Euler–Rayleigh sums for a finite-range well in three dimensions

(a) A particle in three dimensions has H = p² − λv, with ħ = 1, v = 1/r + 1 for r < 1 and v = 0 beyond. Enclose the coupling λ₁ above which it has a negative level with angular momentum ℓ = 3. Also bound the next such coupling λ₂ with the same symmetry.
(b) As in (a), with v = 1/r + 2 in place of 1/r + 1.
(c) As in (a), with v = 1/r + 3 in place of 1/r + 1.

Bounds are rounded outwards (lower ones down, upper ones up). Gaps and percentages come from the rounded numbers as printed.

(a) Writing ψ = r³Yf(r), with Y a spherical harmonic, makes f a radial function in 9 dimensions, with ∇²f = f″ + 8f′/r and weight r⁸. At zero energy f ∝ 1/r⁷ outside, so f′(1) = −7f(1). The regular solution of −∇²f = λvf is Σ(−λ)ᵏfₖ, with f₀ = 1, and each rⁿ in vfₖ puts rⁿ⁺²/((n + 2)(n + 9)) into fₖ₊₁. With cₖ = fₖ(1) + fₖ′(1)/7, Σ(−λ)ᵏcₖ is entire of order ½ and equals Π(1 − λ/λⱼ). Newton's identities give sₖ = Σλⱼ⁻ᵏ, and sₖ^(−1/k) < λ₁ < sₖ₋₁/sₖ.

Order 1:
  f₁ = r/8 + r²/18
  c₁ = 1/7 + 1/14 = 3/14
  s₁ = c₁ = 3/14
so λ₁ ≥ 4.66.

Order 2:
  f₂ = r²/144 + 13r³/2160 + r⁴/792
  c₂ = 1/112 + 13/1512 + 1/504 = 59/3024
  s₂ = c₁s₁ − 2c₂ = 9/196 − 59/1512 = 73/10584
so λ₁ ≥ 12 and λ₁ ≤ 31.1.

Order 3:
  f₃ = r³/4320 + 7r⁴/23760 + 173r⁵/1425600 + r⁶/61776
  c₃ = 1/3024 + 1/2160 + 173/831600 + 1/33264 = 13/12600
  s₃ = c₁s₂ − c₂s₁ + 3c₃ = 73/49392 − 59/14112 + 13/4200 = 323/823200
so λ₁ ≥ 13.65 and λ₁ ≤ 17.58.

So 13.65 ≤ λ₁ ≤ 17.58, a gap of 27% of λ₁ itself. Numerically (uncertified) λ₁ ≈ 14.295. On the same scale the lower bounds 4.66, 12.00 and 13.65 miss it by 67%, 16% and 4.5%, and the upper bounds 31.10 and 17.58 by 118% and 23%.

Removing the first term from s₃, which works best, gives λ₂ ≥ (323/823200 − 1/17.58³)^(−1/3) ≥ 16.8, against about 30.0 (uncertified).

(b) Order 1:
  f₁ = r/8 + r²/9
  c₁ = 1/7 + 1/7 = 2/7
  s₁ = c₁ = 2/7
so λ₁ ≥ 3.5.

Order 2:
  f₂ = r²/144 + 13r³/1080 + r⁴/198
  c₂ = 1/112 + 13/756 + 1/126 = 103/3024
  s₂ = c₁s₁ − 2c₂ = 4/49 − 103/1512 = 143/10584
so λ₁ ≥ 8.6 and λ₁ ≤ 21.2.

Order 3:
  f₃ = r³/4320 + 7r⁴/11880 + 173r⁵/356400 + r⁶/7722
  c₃ = 1/3024 + 1/1080 + 173/207900 + 1/4158 = 1937/831600
  s₃ = c₁s₂ − c₂s₁ + 3c₃ = 143/37044 − 103/10584 + 1937/277200 = 15163/13582800
so λ₁ ≥ 9.63 and λ₁ ≤ 12.11.

So 9.63 ≤ λ₁ ≤ 12.11, a gap of 25% of λ₁ itself. Numerically (uncertified) λ₁ ≈ 10.018. On the same scale the lower bounds 3.50, 8.60 and 9.63 miss it by 65%, 14% and 3.9%, and the upper bounds 21.20 and 12.11 by 112% and 21%.

Removing the first term from s₂, which works best, gives λ₂ ≥ (143/10584 − 1/12.11²)^(−1/2) ≥ 12.2, against about 22.1 (uncertified).

(c) Order 1:
  f₁ = r/8 + r²/6
  c₁ = 1/7 + 3/14 = 5/14
  s₁ = c₁ = 5/14
so λ₁ ≥ 2.8.

Order 2:
  f₂ = r²/144 + 13r³/720 + r⁴/88
  c₂ = 1/112 + 13/504 + 1/56 = 53/1008
  s₂ = c₁s₁ − 2c₂ = 25/196 − 53/504 = 79/3528
so λ₁ ≥ 6.6 and λ₁ ≤ 16.

Order 3:
  f₃ = r³/4320 + 7r⁴/7920 + 173r⁵/158400 + r⁶/2288
  c₃ = 1/3024 + 1/720 + 173/92400 + 1/1232 = 1831/415800
  s₃ = c₁s₂ − c₂s₁ + 3c₃ = 395/49392 − 265/14112 + 1831/138600 = 66001/27165600
so λ₁ ≥ 7.43 and λ₁ ≤ 9.22.

So 7.43 ≤ λ₁ ≤ 9.22, a gap of 23% of λ₁ itself. Numerically (uncertified) λ₁ ≈ 7.703. On the same scale the lower bounds 2.80, 6.60 and 7.43 miss it by 64%, 14% and 3.5%, and the upper bounds 16.00 and 9.22 by 108% and 20%.

Removing the first term from s₂, which works best, gives λ₂ ≥ (79/3528 − 1/9.22²)^(−1/2) ≥ 9.6, against about 17.5 (uncertified).